The monomer–dimer gas on a three-dimensional net with coordination 3, 5 and 7

The infinite net has sites A, B, C and D in each cell (r₁,r₂,r₃). The bonds are A–B, A–B(1,0,0), A–D(0,0,−1), B–B(1,0,0), B–C, B–C(0,1,0), B–D, C–C(1,0,0), C–D and their translates, where a bare letter means cell 0. Dimers cover bonds, no two sharing a site, with activity z = 1/4. Bound the pressure p = lim (ln Z)/N per site.

Bounds are rounded outwards (lower ones down, upper ones up). Gaps and percentages come from the printed numbers.

By Heilmann–Lieb the matching polynomial's roots are real, with squares x ≤ 4(7 − 1) = 24. So p is the mean of g(x) = ½ ln(1 + (1/4)x), whose derivatives alternate in sign. By Godsil, ⟨xᵏ⟩ counts closed walks of length 2k on the tree of self-avoiding paths.

From A, the paths of 1, 2, … steps number 3, 14, 56, 202, 748, and the closed walks of 2, 4, … steps 3, 3² + 2×6 + 2 = 23, 3³ + 2×3×14 + 2×6² + 2² + 56 = 243, then 2935 and 37985.
From B, the paths of 1, 2, … steps number 7, 26, 88, 326, 1194, and the closed walks of 2, 4, … steps 7, 7² + 3×2 + 2×6 + 2×4 = 75, 7³ + 2×7×26 + 3×2² + 2×6² + 2×4² + 88 = 911, then 11811 and 159441.
From C, the paths of 1, 2, … steps number 5, 22, 86, 302, 1064, and the closed walks of 2, 4, … steps 5, 5² + 2×6 + 2×4 + 2 = 47, 5³ + 2×5×22 + 2×6² + 2×4² + 2² + 86 = 539, then 6811 and 90957.
From D, the paths of 1, 2, … steps number 3, 12, 54, 206, 722, and the closed walks of 2, 4, … steps 3, 3² + 2 + 6 + 4 = 21, 3³ + 2×3×12 + 2² + 6² + 4² + 54 = 209, then 2449 and 31235.
With two rings of 3 bonds per cell, the mean first departs from that on the tree of all non-reversing paths at k = 3: 957/2 − 6×2/4 = 951/2.

For k = 0, 1, …, the moments mₖ = ⟨xᵏ⟩ begin 1, 9/2, 83/2, 951/2, 12003/2, 159809/2, 2200751/2, 15510594. The means of (24 − x)xᵏ begin 39/2, 133/2, 1041/2, 10821/2, 128263/2, 1634665/2.

A Gauss, Radau or Lobatto rule replaces the spectrum by a few weighted nodes with the same moments up to order K, fixing none, one or both ends of x's range as nodes. The others are the roots of a polynomial that is orthogonal under the weight which vanishes at those ends. The rule integrates a Hermite interpolant of g, whose remainder has one sign, so rules with a node at 0 give lower bounds and the others upper bounds.
K = 1: Lobatto gives (13/16) g(0) + (3/16) g(24), so p ≥ 0.182.
   Gauss gives g(9/2), so p ≤ 0.377.
K = 2: Radau gives (85/166) g(0) + (81/166) g(83/9), so p ≥ 0.291.
   Radau gives 0.9471 g(133/39) + (85/1606) g(24) ≈ 0.2920 + 0.0515, so p ≤ 0.344.
K = 3: Lobatto gives 0.4585 g(0) + 0.52533 g(1041/133) + 0.01617 g(24) ≈ 0 + 0.2848 + 0.0157, so p ≥ 0.300.
   Gauss, from the roots of 17x² − 231x + 334, gives 0.7228 g(1.645) + 0.27723 g(11.943) ≈ 0.1245 + 0.1917, so p ≤ 0.317.
K = 4: Radau, from the roots of 835x² − 14547x + 45924, gives 0.3291 g(0) + 0.4825 g(4.141) + 0.1884 g(13.28) ≈ 0 + 0.1714 + 0.1378, so p ≥ 0.3092.
   Radau, from the roots of 11455x² − 141783x + 177756, gives 0.6830 g(1.416) + 0.3125 g(10.96) + 0.004481 g(24) ≈ 0.1035 + 0.2061 + 0.0044, so p ≤ 0.3140.
K = 5: Lobatto, from the roots of 177756x² − 2897159x + 8213871, gives 0.3045 g(0) + 0.4792 g(3.655) + 0.2150 g(12.64) + 0.001272 g(24) ≈ 0 + 0.1555 + 0.1532 + 0.0012, so p ≥ 0.3099.
   Gauss, from the roots of 30230x³ − 654235x² + 3396219x − 2506598, gives 0.5505 g(0.8817) + 0.31272 g(6.6781) + 0.1368 g(14.08) ≈ 0.05483 + 0.15353 + 0.10318, so p ≤ 0.3116.

Gaps are relative to the last row's midpoint, p ≈ 0.311, and some odd K are skipped.
K | p ≥ | p ≤ | gap/p
6 | 0.31082 | 0.31133 | 0.16%
7 | 0.31090 | 0.31108 | 0.058%
8 | 0.310991 | 0.311050 | 0.019%
10 | 0.3110091 | 0.3110162 | 0.0023%
12 | 0.31101135 | 0.31101223 | 0.00028%
These rules and 12 exact moments took 2 s. The Mayer series begins 9/16 − 83/128 + 317/256 − 12003/4096 ≈ −1.778, with growing terms. Over a range of z, K = 8 gives:
z | p ≥ | p ≤
1/16 | 0.112480 | 0.112481
1/8 | 0.193058 | 0.193062
1/4 | 0.310991 | 0.311050
1/2 | 0.46941 | 0.47008
1 | 0.6663 | 0.6704
5/2 | 0.973 | 0.996

The covered share of the sites is ρ = ⟨zx/(1 + zx)⟩. Its derivatives in x alternate too, and the rules without the top node are Padé approximants. These are the first few.
ρ ≤ 9z/(2 + 9z) ≤ 0.5295
ρ ≥ 81z/(18 + 166z) ≥ 0.3403
ρ ≤ (153z + 668z²)/(34 + 462z + 668z²) ≤ 0.4184
ρ ≥ (7515z + 61618z²)/(1670 + 29094z + 91848z²) ≥ 0.3902
ρ ≤ (272070z + 3379025z² + 5013196z³)/(60460 + 1308470z + 6792438z² + 5013196z³) ≤ 0.4016
K = 12 gives 0.398543 ≤ ρ ≤ 0.398554. The Bethe approximation, which ignores rings, gives p ≈ 0.31137, and that lies 0.12% of p above the upper bound.